Anisotropic chiral Rabi model with a Stark term, a Kerr term and a cross-Kerr term: lowest level of a sector

A doublet (σz = ±1, σ₊ = σ₋† = |↑⟩⟨↓|) couples to untruncated oscillators a and b. In units of a's quantum,
H = a†a + b†b + 0.1σz − 0.1σz a†a + 0.1a†²a² + 0.05a†a b†b + (aσ₊ + a†σ₋) + 0.4(b†σ₊ + bσ₋).
Enclose the lowest energy E among the states that H connects to |0,0,↑⟩ (no quanta in a, none in b).

Bounds are rounded outwards (lower ones down, upper ones up). Gaps, misses and percentage errors come from the printed numbers.

bσ₋ annihilates |0,0,↑⟩, and a†σ₋ and b†σ₊ alternately generate |0,0,↑⟩, |1,0,↓⟩, |1,1,↑⟩, |2,1,↓⟩, |2,2,↑⟩, …. In this chain d(n) = ⟨n|H|n⟩ and β(n) = ⟨n−1|H|n⟩², counting sites from 0.
|j,j,↑⟩: d(2j) = j + j + 0.1 − 0.1j + 0.1j(j−1) + 0.05j² = 0.15j² + 1.8j + 0.1, β(2j) = 0.16j.
|j+1,j,↓⟩: d(2j+1) = (j+1) + j − 0.1 + 0.1(j+1) + 0.1j(j+1) + 0.05j(j+1) = 0.15j² + 2.25j + 1, β(2j+1) = j+1.
Thus d = 0.1, 1, 2.05, 3.4, 4.3, 6.1, 6.85, 9.1, … and β = 0, 1, 0.16, 2, 0.32, 3, 0.48, 4, ….

For any weight q > 0, a link can lower the energy by at most qψ(n)² + (β/q)ψ(n−1)², by a completed square. So H ≥ diag R, with R(n) = d(n) − q(n) − β(n+1)/q(n+1) and q(0) = 0. The weights q(2j) = 2j and q(2j+1) = 1.6(j+1) give
R(2j) = 0.15j² + 1.8j + 0.1 − 2j − 0.625 = 0.15j² − 0.2j − 0.525,
R(2j+1) = 0.15j² + 2.25j + 1 − 1.6(j+1) − 0.08 = 0.15j² + 0.65j − 0.68.
So R = −0.525, −0.68, −0.575, 0.12, −0.325, … and E ≥ R(1) = −0.68.

Now keep sites 0 to 3 exact. For the tail, q(2j) = 1.6j and q(2j+1) = 1.6(j+1) give
R(2j) = 0.15j² + 1.8j + 0.1 − 1.6j − 0.625 = 0.15j² + 0.2j − 0.525,
R(2j+1) = 0.15j² + 2.25j + 1 − 1.6(j+1) − 0.1 = 0.15j² + 0.65j − 0.7.
Beyond site 3, R(n) ≥ R(4) = 0.475 ≥ x = −0.571, so there the pivots of H − x, eliminated inwards by p(n) = d(n) − x − β(n+1)/p(n+1), are at least q(n). From q(4) = 3.2, rounding down:
p(3): 3.971 − 0.32/3.2 → 3.871
p(2): 2.621 − 2/3.871 → 2.104
p(1): 1.571 − 0.16/2.104 → 1.494
p(0): 0.671 − 1/1.494 → 0.001
All are positive, so E ≥ −0.571. The state ψ = (50, −33, 6, −2) has Σψ² = 3629 and Σdψ² = 250 + 1089 + 73.8 + 13.6 = 1426.4, and the links subtract 2(1650√1 + 198√0.16 + 12√2) ≥ 3492.3, so ⟨H⟩ ≤ (1426.4 − 3492.3)/3629 ≤ −0.569.

The coupling lowers the level by S = d(0) − E ≈ 0.670. Each row is a separate certificate, whose pivots keep more digits than the worked ones.
last site kept | lower (pivots) | upper (chain cut there) | gap/S | time
1 | −0.578 | −0.546 | 0.048 | 4 ms
2 | −0.5709 | −0.5649 | 0.0090 | 3 ms
3 | −0.56958 | −0.56943 | 2.2e-4 | 3 ms
4 | −0.569540 | −0.569525 | 2.2e-5 | 3 ms
5 | −0.56953521 | −0.56953504 | 2.5e-7 | 3 ms
6 | −0.5695351597 | −0.5695351499 | 1.5e-8 | 3 ms

The bound −0.68 misses by 16% of S, of which 97.8% is ⟨R⟩ − R(1) and 2.2% the dropped squares. Uncertified, ⟨a†a⟩ ≈ 0.320, ⟨b†b⟩ ≈ 0.0125 and ⟨σz⟩ ≈ 0.386.

Second-order perturbation theory about site 0 gives 0.1 − 1/0.9 ≈ −1.011, which is too low by 66% of S. Fourth order adds (1/0.9²)(1/0.9 − 0.16/1.95) ≈ 1.270, and the sum, 0.259, is too high by 124% of S.

With the couplings scaled by λ, new round weights, and the miss and S taken from each row's upper bound:
λ | bound from the least R | E | its miss/S
0.25 | 0.0000 | [0.0348, 0.0349] | 54%
0.5 | −0.1500 | [−0.1260, −0.1259] | 11%
1.5 | −1.180 | [−1.080, −1.079] | 8.6%
2 | −1.900 | [−1.632, −1.631] | 16%
3 | −3.500 | [−2.879, −2.878] | 21%